Anisotropic three-photon Rabi model with a Kerr term: bounds on ⟨a†²a²⟩

A doublet (σz = ±1, σ₊ = σ₋† = |↑⟩⟨↓|) couples to an untruncated oscillator a. In units of a's quantum,
H = a†a + σz + 0.2a†²a² + 0.3(a³σ₊ + a†³σ₋) + 0.1(a†³σ₊ + a³σ₋).
Enclose ⟨a†²a²⟩ in the lowest of the states that H connects to |0,↓⟩ (no quanta).

Bounds are rounded outwards (lower ones down, upper ones up), and pivots are rounded down. Widths come from the printed numbers.

a³σ₊ annihilates |0,↓⟩, and a†³σ₊ and a†³σ₋ alternately generate |0,↓⟩, |3,↑⟩, |6,↓⟩, |9,↑⟩, |12,↓⟩, …. In this chain d(n) = ⟨n|H|n⟩ and β(n) = ⟨n−1|H|n⟩², counting sites from 0.
|6j,↓⟩: d(2j) = 6j − 1 + 0.2(6j)(6j−1) = 7.2j² + 4.8j − 1, β(2j) = 0.09(6j)(6j−1)(6j−2).
|6j+3,↑⟩: d(2j+1) = (6j+3) + 1 + 0.2(6j+3)(6j+2) = 7.2j² + 12j + 5.2, β(2j+1) = 0.01(6j+3)(6j+2)(6j+1).
Thus d = −1, 5.2, 11, 24.4, 37.4, 58, 78.2, 106, … and β = 0, 0.06, 10.8, 5.04, 118.8, 27.3, 440.64, 79.8, ….

The lowest state is a trial state for H + εa†²a², whose lowest level therefore obeys E(ε) ≤ E(0) + ε⟨a†²a²⟩. So E(0) is needed from above, and E(±ε) from below. The state ψ = (500, −23, 6, −1) has Σψ² = 250566 and Σdψ² = −250000 + 2750.8 + 396 + 24.4 = −246828.8, and the links subtract 2(11500√0.06 + 138√10.8 + 6√5.04) ≥ 6567, so ⟨H⟩ ≤ (−246828.8 − 6567)/250566 ≤ −1.0112. Its own value of a†²a², (3174 + 1080 + 72)/250566 ≈ 0.0173, is no bound.

For ε = 0.05, d(2j) = 9j² + 4.5j − 1 and d(2j+1) = 9j² + 13.5j + 5.5. For any weight q > 0, a link can lower the energy by at most qψ(n)² + (β/q)ψ(n−1)², by a completed square. So H ≥ diag R, with R(n) = d(n) − q(n) − β(n+1)/q(n+1) and q(0) = 0. The weights q(2j) = 0.1(6j)(6j−1) and q(2j+1) = 0.1(6j+3)(6j+2) give
R(2j) = 9j² + 4.5j − 1 − 0.1(6j)(6j−1) − 0.1(6j+1) = 5.4j² + 4.5j − 1.1,
R(2j+1) = 9j² + 13.5j + 5.5 − 0.1(6j+3)(6j+2) − 0.9(6j+4) = 5.4j² + 5.1j + 1.3.
Beyond site 3, R(n) ≥ R(4) = 29.5 ≥ x = −1.0107, so there the pivots of H − x, eliminated inwards by p(n) = d(n) − x − β(n+1)/p(n+1), are at least q(n). From q(4) = 13.2, rounding down:
p(3): 29.0107 − 118.8/13.2 → 20.0107
p(2): 13.5107 − 5.04/20.0107 → 13.2588
p(1): 6.5107 − 10.8/13.2588 → 5.6961
p(0): 0.0107 − 0.06/5.6961 → 0.0001
All are positive, so E(0.05) ≥ −1.0107.

For ε = −0.05, d(2j) = 5.4j² + 5.1j − 1 and d(2j+1) = 5.4j² + 10.5j + 4.9. The same q gives R(2j) = 1.8j² + 5.1j − 1.1 and R(2j+1) = 1.8j² + 2.1j + 0.7. Beyond site 3, R(n) ≥ R(5) = 12.1 ≥ x = −1.0125, and from q(4) = 13.2:
p(3): 21.8125 − 118.8/13.2 → 12.8125
p(2): 10.5125 − 5.04/12.8125 → 10.1191
p(1): 5.9125 − 10.8/10.1191 → 4.8452
p(0): 0.0125 − 0.06/4.8452 → 0.0001
So E(−0.05) ≥ −1.0125.

Hence ⟨a†²a²⟩ ≥ (−1.0107 + 1.0112)/0.05 = 0.01 and ⟨a†²a²⟩ ≤ (−1.0112 + 1.0125)/0.05 = 0.026. With more digits in the energies, and ⟨a†²a²⟩ ≈ 0.0179 as the scale:
last site kept | ε | lower | upper | width/⟨a†²a²⟩
1 | ±0.1 | −0.09 | 0.20 | 16
1 | ±0.01 | −1.28 | 1.38 | 149
1 | ±0.001 | −13.2 | 13.3 | 1480
3 | ±0.1 | 0.014 | 0.026 | 0.67
3 | ±0.01 | 0.0158 | 0.0205 | 0.26
3 | ±0.001 | −0.001 | 0.037 | 2.1
6 | ±0.1 | 0.0146 | 0.0243 | 0.54
6 | ±0.01 | 0.01752 | 0.01837 | 0.047
6 | ±0.001 | 0.017889 | 0.017975 | 0.0048

The curvature −E″(0) ≈ 0.085 adds about 0.085|ε| to the width at small ε, while errors in the energies are divided by |ε|. From the row with last site 6 and ε = ±0.001, 0.017889 ≤ ⟨a†²a²⟩ ≤ 0.017975.